Certified bond orders and charges of indole in the Pariser–Parr–Pople model

The molecule is C₈H₇N, with the SMILES c1ccc2[nH]ccc2c1. Its nine heavy atoms, numbered in that order, have one π orbital each, and the 10 bonds are 1–2–…–9, 1–9 and 4–8. The Hamiltonian is H = −t Σ hᵢⱼ + Σ εᵢnᵢ + U Σ nᵢ↑nᵢ↓ + Σ Vᵢⱼ(nᵢ − zᵢ)(nⱼ − zⱼ), where hᵢⱼ = Σσ (c†ᵢσ cⱼσ + h.c.) hops along a bond. Here t = 2.4 eV and U = 11.13 eV. The site energy εᵢ is −10 eV on nitrogen 5, and 0 elsewhere. The core charge zᵢ is 2 on atom 5, and 1 elsewhere. The geometry is idealized as flat, with bonds of 1.4 Å and regular rings. The last sum has each pair of atoms once. At r Å apart, Vᵢⱼ is the Mataga–Nishimoto form U/(1 + Ur/14.4) rounded to 0.01 eV, which at the shortest distances gives 5.35 eV at 1.40 Å, 4.05 eV at 2.265 Å and 3.87 eV at 2.425 Å.

Consider the lowest state of this finite lattice model with 10 π electrons and total spin S = Sᶻ = 0, or the equal mixture if there are several. We bound its expectation values of 12 local operators X, such as h₆₇, n₅, n₉↑n₉↓ and S₆·S₇. A bond's order is ⟨hᵢⱼ⟩/2.

Bounds are rounded outwards (lower ones down, upper ones up, after a tiny safety margin that can shift even round values). Ratios and percentages come from the printed numbers.

The Hückel levels are −11.133, −4.899, −3.314, −2.240, −1.530, 1.911, 2.578, 3.472 and 5.155 eV, so 10 free electrons close a shell below a gap of 3.441 eV. Atom by atom, the frontier orbitals are (0.05, 0.39, 0.20, −0.27, −0.08, 0.57, 0.45, −0.28, −0.36) at −1.530 eV and (0.03, 0.40, −0.35, −0.13, 0.14, −0.55, 0.30, 0.31, −0.43) at 1.911 eV. A Lanczos vector of spin 0 over 15,876 determinants shows that the lowest singlet has ⟨H⟩ ≤ −26.4869 eV, against −24.5251 eV for the best determinant found, a correlation energy of 1.9618 eV. So that singlet's ⟨X⟩ lies between the least and greatest values over all moments that obey its ceiling on ⟨H⟩, make ⟨A†B⟩ a positive semidefinite matrix, and have ⟨A†Z⟩ = 0 for Z = Σnᵢ − 10 and the total Sᶻ and S⁺. They are also invariant under spin rotations. A and B run over 1, cᵢσ, nᵢ, nᵢ↑nᵢ↓, cᵢ↑cᵢ↓ and the spins Sᵢ and the families below, together with adjoints, spin-rotated images and i ↔ j.

level | added | moments | ⟨H⟩ ≥ | room under the ceiling | room/correlation energy | seconds for all X
1 | nᵢ↓cᵢ↑ on the 9 atoms | 378 | −29.1963 | 2.7094 | 138% | 3.0
2 | c†ᵢσ cⱼσ′ and cᵢσ cⱼσ′ on the 10 bonds | 889 | −27.7661 | 1.2792 | 65% | 17
3 | Sᶻᵢcⱼ↑ + S⁻ᵢcⱼ↓ on the 10 bonds; nᵢcⱼ↑ on the 10 bonds | 1974 | −27.0407 | 0.5538 | 28% | 110
4 | stationarity conditions, ⟨[H, A†B]⟩ = 0, true of any eigenstate, for A and B of the form cᵢ↑ or nᵢ↓cᵢ↑ | 2108 | −27.0400 | 0.5531 | 28% | 160

Each end of each interval on ⟨X⟩ has its own verified certificate.

X | free electrons | level 1 | level 2 | level 3 | level 4 | trial state
h₁₂ | 1.285 | [−0.27, 1.97] | [0.26, 1.82] | [0.543, 1.629] | [0.544, 1.629] | 1.118
h₁₉ | 1.390 | [−0.20, 1.99] | [0.37, 1.87] | [0.708, 1.727] | [0.708, 1.726] | 1.325
h₂₃ | 1.359 | [−0.21, 1.99] | [0.36, 1.86] | [0.697, 1.717] | [0.698, 1.716] | 1.318
h₄₅ | 0.490 | [−0.39, 1.73] | [0.08, 1.48] | [0.354, 1.279] | [0.476, 1.177] | 0.832
h₆₇ | 1.730 | [−0.13, 2.00] | [0.49, 1.90] | [0.879, 1.795] | [0.886, 1.767] | 1.467
h₆₇ − h₄₅ | 1.240 | [−1.19, 2.04] | [−0.56, 1.52] | [−0.133, 1.233] | [−0.075, 1.119] | 0.635
n₅ | 1.903 | [0.94, 2.00] | [1.16, 1.97] | [1.350, 1.892] | [1.472, 1.800] | 1.678
n₉ | 1.013 | [0.34, 1.70] | [0.57, 1.48] | [0.716, 1.311] | [0.867, 1.166] | 1.004
n₅↑n₅↓ | 0.906 | [0.06, 1.00] | [0.22, 0.97] | [0.391, 0.894] | [0.478, 0.817] | 0.692
n₉↑n₉↓ | 0.256 | [−0.01, 0.72] | [0.00, 0.52] | [0.026, 0.375] | [0.056, 0.305] | 0.163
S₄·S₅ | −0.023 | [−0.64, 0.64] | [−0.40, 0.11] | [−0.262, 0.033] | [−0.246, 0.027] | −0.078
S₆·S₇ | −0.281 | [−0.73, 0.73] | [−0.64, 0.06] | [−0.555, −0.111] | [−0.544, −0.114] | −0.364

No level proves that bond 6–7 has a higher order than 4–5, that the interaction lowers ⟨n₉↑n₉↓⟩ or that the interaction lowers ⟨S₆·S₇⟩, as in the trial state. Subtracting level 4's intervals of h₆₇ and h₄₅ would give [−0.291, 1.291], 1.32 times as wide as bounding the difference itself. Stationarity narrows the intervals by 0.1% for h₁₂ up to 50% for n₉.

A worse trial state raises the ceiling. At level 3 the interval for h₄₅ then grows like this:

ceiling raised by | room | interval | width/√room
0 | 0.5538 | [0.354, 1.279] | 1.2
0.6 | 1.1538 | [0.100, 1.448] | 1.3
2 | 2.5538 | [−0.335, 1.690] | 1.3
8 | 8.5538 | [−1.374, 2.001] | 1.2

From the first row to the third, the width goes as the room to the power 0.51, near the ½ expected if the least energy at fixed ⟨X⟩ is quadratic in ⟨X⟩.